Choosing N-representability conditions beyond P, Q and G: 5 electrons in 7 orbitals of the thioformyl radical with its S–C–H angle at 180°

The thioformyl radical (CHS, SMILES [CH]=S), with its S–C–H angle set to 180°. It lies in the xy plane. Bond lengths in Å: C–S 1.56. We keep 5 electrons in 7 localized ROHF/def2-SVP orbitals of the doublet, and freeze the other 18. Filled in the mean field: 1 = σ(C–S), 2 = πz(C–S). Half filled: 3 = π*(C–S). Empty: 4 = πz*(C–S), 5 = σ*(C–S), 6 = outer πz(C–S), 7 = outer π(C–S). Outer orbitals lie beyond the valence shells.

H = Σ h_pq E_pq + ½ Σ (pq|rs)(E_pq E_rs − δ_qr E_ps), where E_pq = a_p†a_q + b_p†b_q, and a and b annihilate up and down electrons. Our bounds are for this finite model, defined by these rounded integrals, with h_pq = h_qp, (pq|rs) = (qp|rs) = (rs|pq) and all others zero. Repulsion integrals under 5 were replaced by their mean field. All energies are in millihartree.
h11 = −2933, h22 = −2062, h33 = −1878, h44 = −1897, h55 = −1738, h66 = −1149, h77 = −1133, h15 = −130, h24 = −130, h26 = 351, h37 = 269, h46 = 104
(11|11) = 699, (11|22) = 461, (11|33) = 446, (11|44) = 472, (11|55) = 579, (11|66) = 450, (11|77) = 438, (22|22) = 417, (22|33) = 356, (22|44) = 403, (22|55) = 432, (22|66) = 373, (22|77) = 349, (33|33) = 440, (33|44) = 416, (33|55) = 420, (33|66) = 352, (33|77) = 415, (44|44) = 473, (44|55) = 447, (44|66) = 390, (44|77) = 400, (55|55) = 541, (55|66) = 409, (55|77) = 415, (66|66) = 369, (66|77) = 346, (77|77) = 410
(12|12) = 56, (13|13) = 28, (14|14) = 28, (15|15) = 119, (16|16) = 38, (17|17) = 18, (23|23) = 10, (24|24) = 112, (25|25) = 27, (26|26) = 54, (27|27) = 6, (34|34) = 19, (35|35) = 26, (36|36) = 6, (37|37) = 91, (45|45) = 34, (46|46) = 44, (47|47) = 10, (56|56) = 26, (57|57) = 25, (67|67) = 8
(11|15) = 65, (11|24) = 51, (11|26) = −128, (11|37) = −100, (11|46) = −51, (22|24) = −12, (22|26) = −74, (22|37) = −39, (22|46) = −14, (33|15) = 68, (33|24) = 63, (33|26) = −60, (33|37) = −97, (33|46) = −40, (44|15) = 66, (44|24) = 69, (44|26) = −76, (44|37) = −92, (44|46) = −49, (55|15) = 39, (55|24) = 18, (55|26) = −110, (55|37) = −80, (55|46) = −43, (66|15) = 31, (66|24) = 33, (66|26) = −64, (66|37) = −57, (66|46) = −22, (77|15) = 58, (77|24) = 54, (77|26) = −60, (77|37) = −89, (77|46) = −40
(12|14) = 21, (12|16) = −39, (12|25) = −8, (12|45) = 38, (13|17) = −9, (13|35) = 22, (13|57) = −19, (14|16) = −16, (14|25) = 20, (14|45) = 20, (14|56) = −20, (15|24) = 87, (15|26) = −7, (15|37) = −67, (15|46) = −51, (16|45) = −29, (17|35) = −6, (23|34) = 6, (23|47) = −6, (23|67) = 5, (24|37) = −64, (24|46) = −38, (25|56) = −23, (26|37) = 27, (26|46) = 15, (34|47) = −7, (34|67) = 8, (35|57) = −20, (36|47) = 5, (37|46) = 38, (45|56) = −7

How cheaply can we bound the energy E of the lowest doublet to within 0.2? The variational 2-RDM (two-electron reduced density matrix) lower bound, or bootstrap, is a semidefinite program. Its unknowns are the one- and two-body moments (expectation values), and it minimizes ⟨H⟩ under conditions that the true state meets. The moments that it finds, the minimizer, need not be those of any state. They can be taken real, and averaged over spin rotations and the changes of orbitals' signs that leave H unchanged. For an open shell, averaging over rotations makes the program smaller but the bound weaker. We start with the sum rules ⟨N⟩ = 5, ⟨E_pq N⟩ = 5⟨E_pq⟩ and ⟨S²⟩ = ¾, and with ⟨O†O⟩ ≥ 0 for every O that removes two electrons (the P condition), adds two (Q) or moves one (G). At each step we try further conditions, going on to larger ones, up to a limit, if none gains much. We shortlist them by their results, and from that list keep the cheapest that meets the target, or else the cheapest that gains at least half as much as the best.

For orbital 1, say, α1 = a1†a1, β1 = b1†b1, α1′ = 1 − α1, n1 = E11, m1 = 2 − n1, q1 = n1 − 1, S1 is its spin, and z1, s1 and d1 project on zero, single and double occupation. A configuration lists the number of electrons in each orbital. The upper bound comes from a trial state, here the lowest doublet eigenvector, at −7508.212. Its main configurations, with their weights rounded down, are 2210000 94.3%, 2012000 2.8%, 2111000 0.82%, 1111100 0.81%, 2101001 0.36%, 0210200 0.23%. Numbers are computed in floating point unless they are called proved. Proved bounds are rounded outwards. Unproved energies and gains can be off by 1 in their last digit, as we round them so that they add up. Working uses the printed numbers, an expectation value given without working uses the unrounded moments, and a 0 may be a small number rounded.

Step 1. P, Q and G give −7515.164, which leaves a gap of 6.952. We show a few of the moments, rounded, in units of 10⁻⁴. We mostly pick ones that differ a lot from the trial state's, or that a test below depends on.
moment | meaning | trial state | minimizer
s3 | π*(C–S) singly occupied | 9940 | 9781
z1 | σ(C–S) empty | 31 | 67
m1n5 | holes in σ(C–S) times electrons in σ*(C–S) | 216 | 315
q3n5 | excess electrons in π*(C–S) times electrons in σ*(C–S) | −17 | 32
S1·S4 | spin correlation of σ(C–S) and πz*(C–S) | 20 | 25
S3·S4 | spin correlation of π*(C–S) and πz*(C–S) | 23 | 150
E51 | an electron from σ(C–S) to σ*(C–S) | −272 | −256
Against the trial state, the minimizer changes the terms of H that move no electrons by +7.20. Among the others, it saves most on moving an electron from σ(C–S) to σ*(C–S) (−2.78), then a pair from σ(C–S) to σ*(C–S) (−1.61), then a pair from πz(C–S) to σ*(C–S) (−1.48).

Erdahl's T1 condition is ⟨O†O + OO†⟩ ≥ 0 for any sum O of products of three annihilators. The three-body terms cancel. T2 is like T1, but for products of a creator followed by two annihilators. The negative eigenvalues of the whole T1 matrix, over spin orbitals, add up to −750 in those units, with most weight on products of the orbitals 234 (29%), 135 (9%), 125 (8%) and 115 (7%). Those of T2 add up to −4086, led by 4†15 (5%), 2†15 (5%), 1†15 (4%) and 5†15 (4%).

To find the numbered tests, we scan thousands of simple inequalities at the minimizer, and pick a few that it breaks, favouring short ones with a large estimated gain.

(1) X = α1′ + β3 − α5 takes integer values, so X(X − 1) ≥ 0.
⟨½X(X − 1)⟩ = ⟨α5 + α1′β3 − α1′α5 − β3α5⟩ = 98 + 48 − 94 − 72 = −20, which is impossible. The trial state gives 10. Mixing in 20/30 ≈ 67% of the trial state would repair it, so alone it can close at most that much of the gap.

(2) The spin of πz*(C–S) can couple to σ(C–S) only while that holds one electron, and S1·S4 is −¾ in a singlet and ¼ in a triplet. So S1·S4 ≤ ¼ s1.
⟨¼ s1 − S1·S4⟩ = ¼(71) − 25 = −7.25, which is impossible. The trial state gives 7.5. So alone it can close at most 7.25/14.75 ≈ 49% of the gap.

Braces limit O to some orbitals. Three sets in braces give the orbitals for each of O's three factors. Doublet or quartet limits O to that spin. We can ask that a few orbitals have a positive reduced density matrix, with only the electron numbers and spins that the other orbitals can complete. Its higher moments are new unknowns, shared with any other condition on those orbitals.
A condition's cost is its number of Lagrange multipliers: one for an equation or inequality, and r(r + 1)/2 for each spin block with r rows, which makes 3724 for P, Q and G. Its least eigenvalue is that of its matrix at the current minimizer, in the moments' units, with a row for each distinct product of operators. Its gain is the rise in the bound when we add it and solve again. A density matrix has a row for each allowed state. Higher moments are chosen to make the least eigenvalue as large as possible, even where kept conditions share them.
To search for good orbitals for a type of condition, we estimate the gains of many choices, solve with up to three of the most promising, and list the best. Other candidates may just take the orbitals of a numbered test. In all we solve with 14 conditions, and list 8.
condition | cost | least eigenvalue | gain
(2) alone | 1 | – | 0.092
(1) alone | 1 | – | 0.204
(2) for every choice of orbitals | 42 | – | 0.263
T1 on {1}{2,5}{2,4,5,6} | 93 | −18 | 0.538
T1 on {1,2,4,5} | 220 | −20 | 0.872
density matrices of {1,2,5}, {1,3,5} and {1,4,5} | 312 | −2.7 | 1.887
quartet T2 on {1,2,3,4,5}†{1,5}{3,4,5} | 325 | −32 | 1.695
T2 on {1,2,3,4,5,6}†{1}{2,5} | 378 | −26 | 1.271
We keep the density matrices of {1,2,5}, {1,3,5} and {1,4,5}, and the gap falls to 5.065.

Step 2.
moment | meaning | trial state | minimizer
d4 | πz*(C–S) doubly occupied | 296 | 386
d6 | outer πz(C–S) doubly occupied | 8 | 16
s3 | π*(C–S) singly occupied | 9940 | 9821
S3·S4 | spin correlation of π*(C–S) and πz*(C–S) | 23 | 132
E42² | a pair from πz(C–S) to πz*(C–S) | −3327 | −3560

The negative eigenvalues of T1 add up to −413, led by 234 (48%), 145 (6%), 115 (5%) and 245 (5%). Those of T2 add up to −2272, led by 4†34 (9%), 3†24 (4%), 2†24 (4%) and 6†45 (3%).

(3) W = S2·S4 − 3 S3·S4 vanishes unless πz*(C–S) has an unpaired electron. If only orbital 2 has one too, W ≥ −¾, and if only 3 has, W ≥ −¾. If both have, W is −½ in the quartet and ½ ± ½√13 in the doublets. So, rounding down, W ≥ −(11/8) s4.
⟨(11/8) s4 + S2·S4 − 3 S3·S4⟩ = (11/8)(204) + (−94) − 3(132) = −209.5, which is impossible. The trial state gives 104.

(4) While π*(C–S) holds one electron, the other orbitals have spin 0 or 1, to make ½ in all. Then S3·S = ½(S² + S3² − (S − S3)²) is ¾ or −¼. So S3·S ≤ ¾ s3.
⟨S3·S⟩ = ⟨¾ s3 + S1·S3 + S2·S3 + S3·S4 + S3·S5 + S3·S6 + S3·S7⟩ = ¾(9821) + (−5) + (−58) + 132 + (−21) + (−1) + (−6) ≈ 7407
⟨¾ s3 − S3·S⟩ = ¾(9821) − 7407 ≈ −41, which is impossible. The trial state gives 36. So alone it can close at most 41/77 ≈ 53% of the gap.

(5) The spin of outer πz(C–S) can't pair fully with πz(C–S) and πz*(C–S) at once. They have spin j ≤ 1, and its product with a spin ½ is at least −(j + 1)/2. So S6·(S2 + S4) ≥ −s6.
⟨s6 + S2·S6 + S4·S6⟩ = 5 + (−8) + (−5) = −8, which is impossible. The trial state gives 2.9. So alone it can close at most 8/10.9 ≈ 73% of the gap.

We solve with 20 conditions, and list 12.
condition | cost | least eigenvalue | gain
(4) alone | 1 | – | 0.094
(5) alone | 1 | – | 0.102
(4) for every choice of orbitals | 7 | – | 0.094
T1 on {3}{2,4}{2,4} | 11 | −95 | 0.425
quartet T2 on {4,6}†{1,4,6}{2,4,6} | 78 | −4.9 | 0.180
density matrix of {2,3,4} | 104 | −10 | 0.488
(5) for every choice of orbitals | 105 | – | 0.102
(3) for every choice of orbitals | 210 | – | 0.124
T1 on {2,3,4,6} | 220 | −97 | 0.430
density matrices of {2,3,4}, {2,4,6}, {3,4,5} and {3,4,6} | 416 | −11 | 0.838
quartet T2 on {1,4,5,6}†{1,4,5,6}{2,4,5,6} | 820 | −12 | 0.861
T1 on {1,2,3,4,5} | 875 | −96 | 0.654
We keep the density matrix of {2,3,4}, and the gap falls to 4.577.

Step 3.
moment | meaning | trial state | minimizer
d6 | outer πz(C–S) doubly occupied | 8 | 17
m2 | holes in πz(C–S) | 821 | 901
n4 | electrons in πz*(C–S) | 796 | 901
S4·S6 | spin correlation of πz*(C–S) and outer πz(C–S) | −2 | −6
E42² | a pair from πz(C–S) to πz*(C–S) | −3327 | −3448

The negative eigenvalues of T1 add up to −173, led by 115 (12%), 145 (10%), 125 (9%) and 155 (7%). Those of T2 add up to −1523, led by 6†45 (4%), 5†16 (4%), 4†16 (4%) and 5†26 (3%).

(6) The spin of outer πz(C–S) can't pair fully with πz(C–S), πz*(C–S) and outer π(C–S) at once. They have spin j ≤ 3/2. So S6·(S2 + S4 + S7) ≥ −(5/4) s6.
⟨(5/4) s6 + S2·S6 + S4·S6 + S6·S7⟩ = (5/4)(3) + (−7) + (−6) + (−1) = −10.25, which is impossible. The trial state gives 5.8.

(7) W = 3 S2·S6 + S4·S6 vanishes unless outer πz(C–S) has an unpaired electron. If only orbital 2 has one too, W ≥ −9/4, and if only 4 has, W ≥ −¾. If both have, W is 1 in the quartet and −1 ± ½√7 in the doublets. So, rounding down, W ≥ −(19/8) s6.
⟨(19/8) s6 + 3 S2·S6 + S4·S6⟩ = (19/8)(3) + 3(−7) + (−6) ≈ −19.9, which is impossible. The trial state gives 6.8. So alone it can close at most 19.9/26.7 ≈ 75% of the gap.

We solve with 24 conditions, and list 12. From a long list like this one we also drop some at random, but never the best of all.
condition | cost | least eigenvalue | gain
(7) alone | 1 | – | 0.089
density matrices of {2,4,6} and {2,5,6} | 208 | −0.69 | 0.540
(7) for every choice of orbitals | 210 | – | 0.089
density matrices of all pairs | 315 | −1.4 | 0.141
quartet T2 on {1,4,5,6}†{1,4,5,6}{2,4,5,6} | 820 | −11 | 0.715
quartet T2 on {1,2,4,6}†{1,4,5,6}{2,4,5,6} | 820 | −10 | 0.739
density matrix of {2,4,6,7} | 847 | −0.16 | 0.456
quartet T2 on {1,2,4,5,6} | 1275 | −12 | 0.991
density matrices of {1,2,4,6} and {2,4,5,6} | 1694 | −0.37 | 1.100
T1 on {1,2,4,5,6,7} | 2695 | −16 | 0.675
T1 on {1,2,3,4,5,6} | 2695 | −16 | 0.619
T2 on {2,4,5,6}†{1,2,4,5}{1,2,4,5,6} | 5476 | −16 | 1.234
We keep quartet T2 on {1,2,4,6}†{1,4,5,6}{2,4,5,6}, and the gap falls to 3.838.

Step 4. The unit is now 10⁻⁵.
moment | meaning | trial state | minimizer
d5 | σ*(C–S) doubly occupied | 298 | 485
q3 | excess electrons in π*(C–S) | −597 | −1075
s3 | π*(C–S) singly occupied | 99400 | 98913
E51 | an electron from σ(C–S) to σ*(C–S) | −2717 | −2655
E31E53 | electrons from σ(C–S) to π*(C–S) and from π*(C–S) to σ*(C–S) | −2664 | −5311
Against the trial state, the minimizer changes the terms of H that move no electrons by +5.10. Among the others, it saves most on moving an electron from σ(C–S) to σ*(C–S) (−1.35), then a pair from πz(C–S) to πz*(C–S) (−1.27), then a pair from σ(C–S) to σ*(C–S) (−1.14).

The negative eigenvalues of T2 add up to −10457, led by 5†15 (4%), 5†16 (4%), 5†25 (3%) and 1†15 (3%).

(8) This tests the amplitude for moving an electron from σ(C–S) to σ*(C–S) with the T2 operators u = b5†a1a5, v = b4†a2a5, w = b4†a1a4 and x = b3†a3a5, writing (u,v) for ⟨u†v + vu†⟩.
(u,u) = ⟨α1α5β5′ + α1′α5′β5⟩ = ⟨α5 − α1′α5 + α1′β5 − α5β5⟩ = 985 − 835 + 518 − 485 = 183
(v,v) = ⟨α2β4′α5 + α2′β4α5′⟩ = ⟨α5 + α2′β4 − α2′α5 − β4α5⟩ = 985 + 3434 − 305 − 445 = 3669
(w,w) = ⟨α1α4β4′ + α1′α4′β4⟩ = ⟨α4 − α1′α4 + α1′β4 − α4β4⟩ = 4462 − 212 + 374 − 3412 = 1212
(x,x) = ⟨α3β3′α5 + α3′β3α5′⟩ = ⟨β3 − α3β3 + α3α5 − β3α5⟩ = 49462 − 6 + 339 − 486 = 49309
(u,v) = ⟨−a2†b5†b4a1⟩ = 746
(u,w) = ⟨−a4†b5†b4a5⟩ = −317
(u,x) = ⟨−a3†b5†b3a1⟩ = 2219
(v,w) = ⟨a2†a5†a4a1⟩ = −1368
(v,x) = ⟨−a3†b4†b3a2⟩ = 2197
(w,x) = 0
For O = 20u − 3v + 2w − x, (O,O) = 400(183) + 9(3669) + 4(1212) + 49309 − 120(746) + 80(−317) − 40(2219) − 12(−1368) + 6(2197) − 4(0) = −13664, which is impossible. The trial state gives 42742. So alone it can close at most 13664/56406 ≈ 24% of the gap.

The Brillouin conditions are ⟨[H, E_pq]⟩ = 0, which holds in any eigenstate.
We solve with 9 conditions, and list 7.
condition | cost | least eigenvalue | gain
(8) alone | 1 | – | 0.015
Brillouin conditions | 21 | – | 0.000
density matrices of all pairs | 315 | −8.8 | 0.015
density matrices of {1,2,4,5} and {1,3,4,5} | 1694 | −3.9 | 1.390
quartet T2 on {3,4,5,6}†{1,3,4,5,6}{2,3,4,5,6} | 1830 | −59 | 0.081
T2 on {1,2,4,5,6}†{1,5}{2,4,5} | 1865 | −68 | 0.167
T2 on {2,4,5,6}†{1,2,4,5}{1,2,4,5,6} | 5476 | −105 | 0.552
We keep the density matrices of {1,2,4,5} and {1,3,4,5}, and the gap falls to 2.448.

Step 5.
moment | meaning | trial state | minimizer
d6 | outer πz(C–S) doubly occupied | 80 | 102
S3·S6 | spin correlation of π*(C–S) and outer πz(C–S) | −4 | 55
S3·S7 | spin correlation of π*(C–S) and outer π(C–S) | 0 | −81
S5·S7 | spin correlation of σ*(C–S) and outer π(C–S) | −16 | −133
E42² | a pair from πz(C–S) to πz*(C–S) | −33270 | −34260

The negative eigenvalues of T1 add up to −851, led by 115 (14%), 233 (9%), 226 (8%) and 224 (8%). Those of T2 add up to −7711, led by 7†33 (3%), 4†24 (3%), 7†27 (3%) and 5†16 (3%).

(9) The spin of π*(C–S) can couple to outer πz(C–S) only while that holds one electron. So S3·S6 ≤ ¼ s6.
⟨¼ s6 − S3·S6⟩ = ¼(124) − 55 = −24, which is impossible. The trial state gives 31.

T2′ extends T2 by letting each of its two squares add its own single annihilators, on any of the same orbitals, to O.
We solve with 17 conditions, and list 12.
condition | cost | least eigenvalue | gain
Brillouin conditions | 21 | – | 0.002
(9) for every choice of orbitals | 42 | – | 0.006
density matrices of all pairs | 315 | −12 | 0.006
density matrices of {2,3,6}, {2,5,6}, {3,4,6} and {3,6,7} | 416 | −5.5 | 0.102
density matrix of {2,3,6,7} | 847 | −2.5 | 0.156
T2 on {2,4,6}†{2,3,7}{3,4,6} | 1626 | −58 | 0.038
T1 on {1,2,4,5,6,7} | 2695 | −57 | 0.093
T2 on {2,4,5,6}†{1,2,4,5}{1,2,4,5,6} | 5476 | −59 | 0.143
all of T1 | 6958 | −106 | 0.342
T2′ on {1,2,4,5,6} | 10455 | −119 | 0.425
quartet T2 | 10878 | −65 | 0.489
T2 on {1,2,4,5,6,7}†{1,3,5}{1,2,3,4,6} | 14874 | −129 | 0.385
We keep all of T1, and the gap falls to 2.106.

Step 6. The unit is now 10⁻⁴.
moment | meaning | trial state | minimizer
m2 | holes in πz(C–S) | 821 | 863
n4 | electrons in πz*(C–S) | 796 | 838
S3·S7 | spin correlation of π*(C–S) and outer π(C–S) | 0 | −8
E42² | a pair from πz(C–S) to πz*(C–S) | −3327 | −3402
E42E73 | electrons from πz(C–S) to πz*(C–S) and from π*(C–S) to outer π(C–S) | 840 | 907

The negative eigenvalues of T2 add up to −428, led by 7†33 (5%), 7†27 (4%), 6†26 (3%) and 4†16 (3%).

We solve with 4 conditions, and list 3.
condition | cost | least eigenvalue | gain
Brillouin conditions | 21 | – | 0.000
density matrix of {1,2,4,6} | 847 | −0.09 | 0.280
quartet T2 | 10878 | −5.0 | 0.311
We keep the density matrix of {1,2,4,6}, and the gap falls to 1.826.

Step 7.
moment | meaning | trial state | minimizer
m2 | holes in πz(C–S) | 821 | 858
n4 | electrons in πz*(C–S) | 796 | 834
S3·S7 | spin correlation of π*(C–S) and outer π(C–S) | 0 | −8
E42² | a pair from πz(C–S) to πz*(C–S) | −3327 | −3403
E71E53 | electrons from σ(C–S) to outer π(C–S) and from π*(C–S) to σ*(C–S) | −220 | −85
Against the trial state, the minimizer changes the terms of H that move no electrons by +2.99. Among the others, it saves most on moving a pair from πz(C–S) to πz*(C–S) (−0.85), then two electrons from σ(C–S) and π*(C–S) to σ*(C–S) and outer π(C–S) (−0.84), then two electrons from πz(C–S) and π*(C–S) to πz*(C–S) and outer π(C–S) (−0.72).

The negative eigenvalues of T2 add up to −262, led by 7†33 (7%), 7†27 (5%), 6†27 (4%) and 7†45 (3%).

condition | cost | least eigenvalue | gain
quartet T2 | 10878 | −3.8 | 0.188
We keep quartet T2, and the gap falls to 1.638.

In one more step we solve with 2 conditions, but find none that narrows the gap, so we stop.

These seven additions cost 21613, and fall short of the target. Leaving out each addition in turn would lose 0.000, 0.014, 0.000, 0.514, 0.144, 0.157 and 0.188. For comparison, P, Q and G would leave 3.792 with all of T1 at a cost of 6958, or 0.232 with all of T2′ at a cost of 74781.

For the member of the multiplet with Sz = S, which S₊ annihilates, instead of the average over rotations, P, Q and G alone would cost 10675 and leave an energy gap of 3.512.

For the conditions that we kept, the Lagrange multipliers write H as a constant plus terms with nonnegative expectation values (a sum-of-squares certificate, too long to print). Rounding them and the trial state, checking in exact arithmetic and rounding the result outwards proves −7509.851 ≤ E ≤ −7508.211.
Evaluating the certificate in the trial state shows where the remaining gap is, rounded so as to add up: 0.290 in P, 0.054 in Q, 0.509 in G, 0.005 in the density matrix of {2,3,4}, 0.109 in the density matrices of {1,2,4,5} and {1,3,4,5}, 0.268 in all of T1, 0.043 in the density matrix of {1,2,4,6} and 0.360 in quartet T2. The other conditions have under 0.001 each.